The monomer–dimer gas on a three-dimensional net with coordination 5 and 7

The infinite net has sites A and B in each cell (r₁,r₂,r₃). The bonds are A–A(0,0,1), A–B, A–B(−1,0,0), A–B(0,−1,0), B–B(1,0,0), B–B(0,0,1) and their translates, where a bare letter means cell 0. Dimers cover bonds, no two sharing a site, with activity z = 1/4. Bound the pressure p = lim (ln Z)/N per site.

Bounds are rounded outwards (lower ones down, upper ones up). Gaps and percentages come from the printed numbers.

By Heilmann–Lieb the matching polynomial's roots are real, with squares x ≤ 4(7 − 1) = 24. So p is the mean of g(x) = ½ ln(1 + (1/4)x), whose derivatives alternate in sign. By Godsil, ⟨xᵏ⟩ counts closed walks of length 2k on the tree of self-avoiding paths.

From A, the paths of 1, 2, … steps number 5, 26, 138, 684, 3348, and the closed walks of 2, 4, … steps 5, 5² + 2×4 + 3×6 = 51, 5³ + 2×5×26 + 2×4² + 3×6² + 138 = 663, then 9725 and 153023.
From B, the paths of 1, 2, … steps number 7, 36, 176, 866, 4246, and the closed walks of 2, 4, … steps 7, 7² + 3×4 + 4×6 = 85, 7³ + 2×7×36 + 3×4² + 4×6² + 176 = 1215, then 18843 and 307079.
With one ring of 3 bonds per cell, the mean first departs from that on the tree of all non-reversing paths at k = 3: 942 − 6×1/2 = 939.

For k = 0, 1, …, the moments mₖ = ⟨xᵏ⟩ begin 1, 6, 68, 939, 14284, 230051, 3846791, 66053280. The means of (24 − x)xᵏ begin 18, 76, 693, 8252, 112765, 1674433.

A Gauss, Radau or Lobatto rule replaces the spectrum by a few weighted nodes with the same moments up to order K, fixing none, one or both ends of x's range as nodes. The others are the roots of a polynomial that is orthogonal under the weight which vanishes at those ends. The rule integrates a Hermite interpolant of g, whose remainder has one sign, so rules with a node at 0 give lower bounds and the others upper bounds.
K = 1: Lobatto gives (3/4) g(0) + (1/4) g(24), so p ≥ 0.243.
   Gauss gives g(6), so p ≤ 0.459.
K = 2: Radau gives (8/17) g(0) + (9/17) g(34/3), so p ≥ 0.355.
   Radau gives (81/89) g(38/9) + (8/89) g(24) ≈ 0.3279 + 0.0875, so p ≤ 0.416.
K = 3: Lobatto gives 0.4027 g(0) + 0.5601 g(693/76) + 0.03721 g(24) ≈ 0 + 0.3326 + 0.0362, so p ≥ 0.368.
   Gauss, from the roots of 32x² − 531x + 1010, gives 0.6881 g(2.191) + 0.3119 g(14.40) ≈ 0.1503 + 0.2380, so p ≤ 0.389.
K = 4: Radau, from the roots of 1010x² − 21852x + 89591, gives 0.3031 g(0) + 0.49297 g(5.4960) + 0.20388 g(16.140) ≈ 0 + 0.21311 + 0.16478, so p ≥ 0.3778.
   Radau, from the roots of 6698x² − 95868x + 146903, gives 0.62369 g(1.7451) + 0.36037 g(12.568) + 0.015937 g(24) ≈ 0.1129 + 0.2561 + 0.0155, so p ≤ 0.3845.
K = 5: Lobatto, from the roots of 146903x² − 2851504x + 10050641, gives 0.27362 g(0) + 0.47284 g(4.628) + 0.24664 g(14.78) + 0.0068995 g(24) ≈ 0 + 0.1817 + 0.1907 + 0.0067, so p ≥ 0.3791.
   Gauss, from the roots of 27159x³ − 725218x² + 4692669x − 4343491, gives 0.50176 g(1.107) + 0.35508 g(8.400) + 0.14316 g(17.20) ≈ 0.0613 + 0.2009 + 0.1194, so p ≤ 0.3816.

Gaps are relative to the last row's midpoint, p ≈ 0.381, and K = 9 is skipped.
K | p ≥ | p ≤ | gap/p
6 | 0.38023 | 0.38109 | 0.23%
7 | 0.38039 | 0.38072 | 0.087%
8 | 0.38053 | 0.38066 | 0.034%
10 | 0.380578 | 0.380596 | 0.0047%
These rules and 10 exact moments took 1 s. The Mayer series begins 3/4 − 17/16 + 313/128 − 3571/512 ≈ −4.842, with growing terms. Over a range of z, K = 8 gives:
z | p ≥ | p ≤
1/16 | 0.143940 | 0.143942
1/8 | 0.241961 | 0.241969
1/4 | 0.38053 | 0.38066
1/2 | 0.5601 | 0.5613
1 | 0.7759 | 0.7818
5/2 | 1.102 | 1.129

The covered share of the sites is ρ = ⟨zx/(1 + zx)⟩. Its derivatives in x alternate too, and the rules without the top node are Padé approximants. These are the first few.
ρ ≤ 6z/(1 + 6z) = 0.6000
ρ ≥ 18z/(3 + 34z) ≥ 0.3913
ρ ≤ (192z + 1010z²)/(32 + 531z + 1010z²) ≤ 0.4877
ρ ≥ (6060z + 62432z²)/(1010 + 21852z + 89591z²) ≥ 0.4487
ρ ≤ (162954z + 2504496z² + 4343491z³)/(27159 + 725218z + 4692669z² + 4343491z³) ≤ 0.4655
K = 10 gives 0.46047 ≤ ρ ≤ 0.46064. The Bethe approximation, which ignores rings, gives p ≈ 0.38076, and that lies 0.043% of p above the upper bound.